Sum-rule bounds on the π polarizability of [CH₂CHCHOH]⁺

C₃H₅O⁺ is the planar all-trans zigzag CH₂–CH–CH–OH, numbered 1 to 4 in that order. Its chain bonds lie in the yz plane at ±30° to +y, with the even atoms towards +z, and all its angles are 120°, with the zigzag continued by the H on O4. It has C1–C2 = 1.36, C2–C3 = 1.41, C3–O4 = 1.27, C–H = 1.09 and O–H = 0.97 Å. Ĥ is the Coulomb Hamiltonian of 4 π electrons (26 more are frozen) in 4 orbitals: π₁² π₂² of Hartree–Fock (RHF) in cc-pVDZ, and the 2 virtual π combinations closest to the STO-3G space. Its rounded integrals define a finite-basis problem, not the continuum one. Energies are in Eh, with totals counted from E(RHF) = −191.107 Eh. The Fock levels are π₁ −0.845 (74% on O4), π₂ −0.615 (52% on C2), π₃ −0.107 (48% on C3) and π₄ 0.122 (44% on C2). Percentages are uncertified weights of orbitals on atoms and, below, of vectors in excitations i → a of the RHF determinant (only the largest are listed).

ψ is the lowest of 20 ¹A′ states (in Cs). An excited state n, at ω above it, has strength s = |⟨n|Y|ψ⟩|², where Y sums the electrons' coordinates. Bound α_yy = 2Σs/ω, and likewise α_zz, in atomic units, from the sums m_k = Σsωᵏ, which are expectation values in ψ, and a sharp floor under ω. Bounds are rounded outwards. Widths are taken from the printed bounds; other table entries, intermediate steps and diagnostics use unrounded values.

Y takes ψ into 19 excited ¹A′ states, as 82% π₂ → π₃ and 8.9% π₁ → π₃. The lowest (88% π₂ → π₃) has ω ≥ Δ = 0.280. Both ψ and Δ come from an untimed diagonalization, and are then verified. The sums are m₀ = 4.63991, m₁ = 1.41458, m₂ = 0.464842 and m₃ = 0.176475. Putting every ω at Δ gives Unsöld's α_yy ≤ 2m₀/Δ = 9.2798/0.280 ≈ 33.2. The mean is a₁ = m₁/m₀ = 0.30487, so by convexity α_yy ≥ 9.2798/0.30487 ≈ 30.4. With the variance b₁² = m₂/m₀ − a₁² ≈ 0.007236, the worst case is a 2×2 matrix with elements a₁, b₁ and a* that has one level at Δ. That needs a* = 0.280 + 0.007236/(0.30487 − 0.280) ≈ 0.571, so α_yy ≤ 9.2798/(0.30487 − 0.007236/0.5709) ≈ 31.8. From m₃ the true element is a₂ ≈ 0.7303, and 9.2798/(0.30487 − 0.007236/0.7303) ≈ 31.46 is a lower bound again. In general the sums through m_2k fix k Lanczos steps, and α_yy = 2m₀/(a₁ − b₁²/(a₂ − b₂²/…)). As the derivatives of 1/ω alternate in sign, this is too low when cut off after a_k (Gauss), and too high when closed by the a* that puts a pole at Δ (Radau):
k | a_k | b_k | a* | α_yy ≥ | ≤ | width/middle
1 | 0.3049 | 0.08507 | 0.5709 | 30.4 | 31.8 | 4.5%
2 | 0.7303 | 0.2852 | 0.7903 | 31.46 | 31.64 | 0.57%
3 | 1.073 | 0.3728 | 0.7723 | 31.583 | 31.613 | 0.095%
4 | 1.140 | 0.4391 | 0.8050 | 31.6016 | 31.6074 | 0.018%

The 4 steps take 0.6 ms. At k = 2, Gauss puts the rounded strengths 4.474 at 0.288 and 0.166 at 0.747, and Radau 4.172 at 0.280, 0.441 at 0.494 and 0.027 at 1.052. The uncertified spectrum's main lines are 4.16 at 0.281 (88% π₂ → π₃), 0.255 at 0.414 (43% π₁ → π₃) and 0.118 at 0.559 (41% π₁ → π₄). Radau's pole at Δ gives 94% of its bound, and the real level 94% of α_yy. The upper side has 17% of the unrounded slack. The oscillator strengths sum to 2m₁ = 2.83, against 4 active electrons.

Z takes ψ into 19 excited ¹A′ states, as 52% π₂ → π₄, 20% π₁ → π₄ and 20% π₁ → π₃. The lowest (88% π₂ → π₃) has ω ≥ Δ = 0.280. Here m₀ = 0.9587, so α_zz ≤ 1.917/0.280 ≈ 6.85, and then:
k | a_k | b_k | a* | α_zz ≥ | ≤ | width/middle
1 | 0.5123 | 0.1284 | 0.3510 | 3.74 | 4.13 | 9.9%
2 | 0.7243 | 0.3164 | 0.5482 | 3.916 | 3.980 | 1.6%
3 | 1.017 | 0.4047 | 0.6291 | 3.945 | 3.958 | 0.33%
4 | 1.098 | 0.4781 | 0.7672 | 3.9516 | 3.9546 | 0.076%

By each table's last row, the difference α_yy − α_zz lies in [27.6470, 27.6558], and its sign is settled at k = 1. At a frequency ν < 0.280, 2/ω becomes 1/(ω − ν) + 1/(ω + ν). At k = 4, the ν² coefficient of α_yy lies in [384.39, 385.28], and α_yy(ν) in:
ν | k = 1 | k = 2 | k = 4
0.084 | [32.9, 34.9] | [34.33, 34.64] | [34.575, 34.590]
0.17 | [44.1, 49.7] | [47.9, 49.3] | [48.97, 49.10]
0.25 | [92.9, 152.1] | [125, 150] | [142.2, 147.5]

Changing C1–C2 from 1.36 Å, with new orbitals:
C1–C2 | Δ | m₀ | a₁ | b₁ | α_yy at k = 1 | at k = 4
1.20 Å | 0.314 | 4.055 | 0.3515 | 0.0984 | [23.0, 24.3] | [24.1160, 24.1198]
1.50 Å | 0.248 | 5.186 | 0.2708 | 0.0856 | [38.2, 40.3] | [40.0327, 40.0399]
1.60 Å | 0.222 | 5.610 | 0.2491 | 0.0900 | [45.0, 48.1] | [47.721, 47.737]

So α_yy rises at each step from 1.20 Å to 1.60 Å.